Temple's inequality for a linear-plus-quadratic potential in three dimensions

(a) A particle in three dimensions has H = −∇² + V with V = r²/5 + r/2 (ħ²/2m = 1). E₀ is its lowest energy. Enclose E₀ from the mean and variance of H in simple states, with a proved bound on the next level.
(b) As in (a), with V = r²/5 + 2r.

Bounds are rounded outwards (lower ones down, upper ones up), ρ is rounded down, and energy variances are rounded up. Gaps and percentages come from the rounded numbers as printed.

(a) The ground state has no node, so work among radial states. Here ∇²ψ = ψ″ + 2ψ′/r, with weight r².

Let E₁ be the next level in this sector. The isotonic potential V₀ = 49r²/256 − 39/(256r²) has levels eₙ = (7/16)(4n + 21/8). Since
  r²(V − V₀ − 71/128) = 11r⁴/1280 + r³/2 − 71r²/128 + 39/256 = (r − 1)²(11r²/1280 + 331r/640 + 59/1280) + (17/40)(r − 1/2)² ≥ 0
min–max gives E₁ ≥ 371/128 + 71/128 = 221/64.

If E₁ ≥ ρ, then (H − E₀)(H − ρ) ≥ 0, so a state of mean energy η < ρ and variance σ² gives Temple's bounds η − σ²/(ρ − η) ≤ E₀ ≤ η. Take ρ = 41/12.

For ψ = φ = e^(−r), (H + 1)ψ = (r²/5 + r/2 + 2/r)φ. Averaging over the normalized φ², ⟨rⁿ⁺¹⟩/⟨rⁿ⟩ = (n + 3)/2, so ⟨1/r²⟩ = 2, ⟨1/r⟩ = 1, ⟨r⟩ = 3/2, ⟨r²⟩ = 3, ⟨r³⟩ = 15/2 and ⟨r⁴⟩ = 45/2. Then
  (ψ, (H + 1)ψ) = ⟨r²/5 + r/2 + 2/r⟩ = 3/5 + 3/4 + 2 = 67/20
  ‖(H + 1)ψ‖² = ⟨r⁴/25 + r³/5 + r²/4 + 4r/5 + 2 + 4/r²⟩ = 9/10 + 3/2 + 3/4 + 6/5 + 2 + 8 = 287/20
so η = −1 + 67/20 = 47/20 and σ² = 287/20 − (67/20)² = 1251/400. Thus E₀ ≥ 47/20 − (1251/400)/(41/12 − 47/20) = −149/256 > −0.583.

For ψ = (1 + 3r/2)φ with φ = e^(−3r/2), (H − 2)ψ = (3r³/10 + 19r²/20 − 47r/8 + 19/4)φ. Averaging over the normalized φ², ⟨rⁿ⁺¹⟩/⟨rⁿ⟩ = (n + 3)/3, so ⟨r⟩ = 1, ⟨r²⟩ = 4/3, ⟨r³⟩ = 20/9, ⟨r⁴⟩ = 40/9, ⟨r⁵⟩ = 280/27 and ⟨r⁶⟩ = 2240/81. Then
  ‖ψ‖² = ⟨9r²/4 + 3r + 1⟩ = 3 + 3 + 1 = 7
  (ψ, (H − 2)ψ) = ⟨9r⁴/20 + 69r³/40 − 629r²/80 + 5r/4 + 19/4⟩ = 2 + 23/6 − 629/60 + 5/4 + 19/4 = 27/20
  ‖(H − 2)ψ‖² = ⟨9r⁶/100 + 57r⁵/100 − 1049r⁴/400 − 133r³/16 + 13933r²/320 − 893r/16 + 361/16⟩ = 112/45 + 266/45 − 1049/90 − 665/36 + 13933/240 − 893/16 + 361/16 = 443/144
so η = 2 + (27/20)/7 = 307/140 and σ² = (443/144)/7 − (27/140)² < 0.403. Thus E₀ ≥ 307/140 − 0.403/(41/12 − 307/140) > 1.863.

For ψ = (1 + 2r + 8r²/3)φ with φ = e^(−2r), (H − 2)ψ = (8r⁴/15 + 26r³/15 − 74r²/5 + 41r/2 − 6)φ. Averaging over the normalized φ², ⟨rⁿ⁺¹⟩/⟨rⁿ⟩ = (n + 3)/4, so ⟨r⟩ = 3/4, ⟨r²⟩ = 3/4, ⟨r³⟩ = 15/16, ⟨r⁴⟩ = 45/32, ⟨r⁵⟩ = 315/128, ⟨r⁶⟩ = 315/64, ⟨r⁷⟩ = 2835/256 and ⟨r⁸⟩ = 14175/512. Then
  ‖ψ‖² = ⟨64r⁴/9 + 32r³/3 + 28r²/3 + 4r + 1⟩ = 10 + 10 + 7 + 3 + 1 = 31
  (ψ, (H − 2)ψ) = ⟨64r⁶/45 + 256r⁵/45 − 532r⁴/15 + 134r³/5 + 51r²/5 + 17r/2 − 6⟩ = 7 + 14 − 399/8 + 201/8 + 153/20 + 51/8 − 6 = 171/40
  ‖(H − 2)ψ‖² = ⟨64r⁸/225 + 416r⁷/225 − 2876r⁶/225 − 736r⁵/25 + 21278r⁴/75 − 3138r³/5 + 11957r²/20 − 246r + 36⟩ = 63/8 + 819/40 − 5033/80 − 1449/20 + 31917/80 − 4707/8 + 35871/80 − 369/2 + 36 = 277/80
so η = 2 + (171/40)/31 = 2651/1240 and σ² = (277/80)/31 − (171/1240)² < 0.0927. Thus E₀ ≥ 2651/1240 − 0.0927/(41/12 − 2651/1240) > 2.065.

So 2.065 ≤ E₀ ≤ 2.138, a gap of 3.4% of the zero-point energy. Numerically (uncertified) E₀ ≈ 2.1267. On the same scale the lower bounds −0.583, 1.863 and 2.065 miss it by 127%, 12% and 2.9%, and the upper bounds 2.350, 2.193 and 2.138 by 10%, 3.1% and 0.53%. With the numerical E₁ ≈ 4.340 for ρ, the last state would give about 2.0958 (uncertified).

(b) The Coulomb potential V₀ = −6/r has levels eₙ = −9/(n + 1)². Since
  r(V − V₀ − 22/3) = r³/5 + 2r² − 22r/3 + 6 = (r − 3/2)²(r/5 + 13/5) + r/60 + 3/20 ≥ 0
min–max gives E₁ ≥ −9/4 + 22/3 = 61/12.

Take ρ = 61/12.

For ψ = φ = e^(−r), (H + 1)ψ = (r²/5 + 2r + 2/r)φ. Averaging over the normalized φ², ⟨rⁿ⁺¹⟩/⟨rⁿ⟩ = (n + 3)/2, so ⟨1/r²⟩ = 2, ⟨1/r⟩ = 1, ⟨r⟩ = 3/2, ⟨r²⟩ = 3, ⟨r³⟩ = 15/2 and ⟨r⁴⟩ = 45/2. Then
  (ψ, (H + 1)ψ) = ⟨r²/5 + 2r + 2/r⟩ = 3/5 + 3 + 2 = 28/5
  ‖(H + 1)ψ‖² = ⟨r⁴/25 + 4r³/5 + 4r² + 4r/5 + 8 + 4/r²⟩ = 9/10 + 6 + 12 + 6/5 + 8 + 8 = 361/10
so η = −1 + 28/5 = 23/5 and σ² = 361/10 − (28/5)² = 237/50. Thus E₀ ≥ 23/5 − (237/50)/(61/12 − 23/5) = −151/29 > −5.21.

For ψ = (1 + 3r)φ with φ = e^(−2r), (H − 4)ψ = (3r³/5 + 31r²/5 − 22r + 16 − 2/r)φ. Averaging over the normalized φ², ⟨rⁿ⁺¹⟩/⟨rⁿ⟩ = (n + 3)/4, so ⟨1/r²⟩ = 8, ⟨1/r⟩ = 2, ⟨r⟩ = 3/4, ⟨r²⟩ = 3/4, ⟨r³⟩ = 15/16, ⟨r⁴⟩ = 45/32, ⟨r⁵⟩ = 315/128 and ⟨r⁶⟩ = 315/64. Then
  ‖ψ‖² = ⟨9r² + 6r + 1⟩ = 27/4 + 9/2 + 1 = 49/4
  (ψ, (H − 4)ψ) = ⟨9r⁴/5 + 96r³/5 − 299r²/5 + 26r + 10 − 2/r⟩ = 81/32 + 18 − 897/20 + 39/2 + 10 − 4 = 189/160
  ‖(H − 4)ψ‖² = ⟨9r⁶/25 + 186r⁵/25 + 301r⁴/25 − 1268r³/5 + 680r² − 3644r/5 + 344 − 64/r + 4/r²⟩ = 567/320 + 5859/320 + 2709/160 − 951/4 + 510 − 2733/5 + 344 − 128 + 32 = 853/80
so η = 4 + (189/160)/(49/4) = 1147/280 and σ² = (853/80)/(49/4) − (27/280)² < 0.862. Thus E₀ ≥ 1147/280 − 0.862/(61/12 − 1147/280) > 3.22.

So 3.22 ≤ E₀ ≤ 4.10, a gap of 22% of the zero-point energy. Numerically (uncertified) E₀ ≈ 4.048. On the same scale the lower bounds −5.21 and 3.22 miss it by 229% and 20%, and the upper bounds 4.60 and 4.10 by 14% and 1.3%. With the numerical E₁ ≈ 7.472 for ρ, the last state would give about 3.841 (uncertified).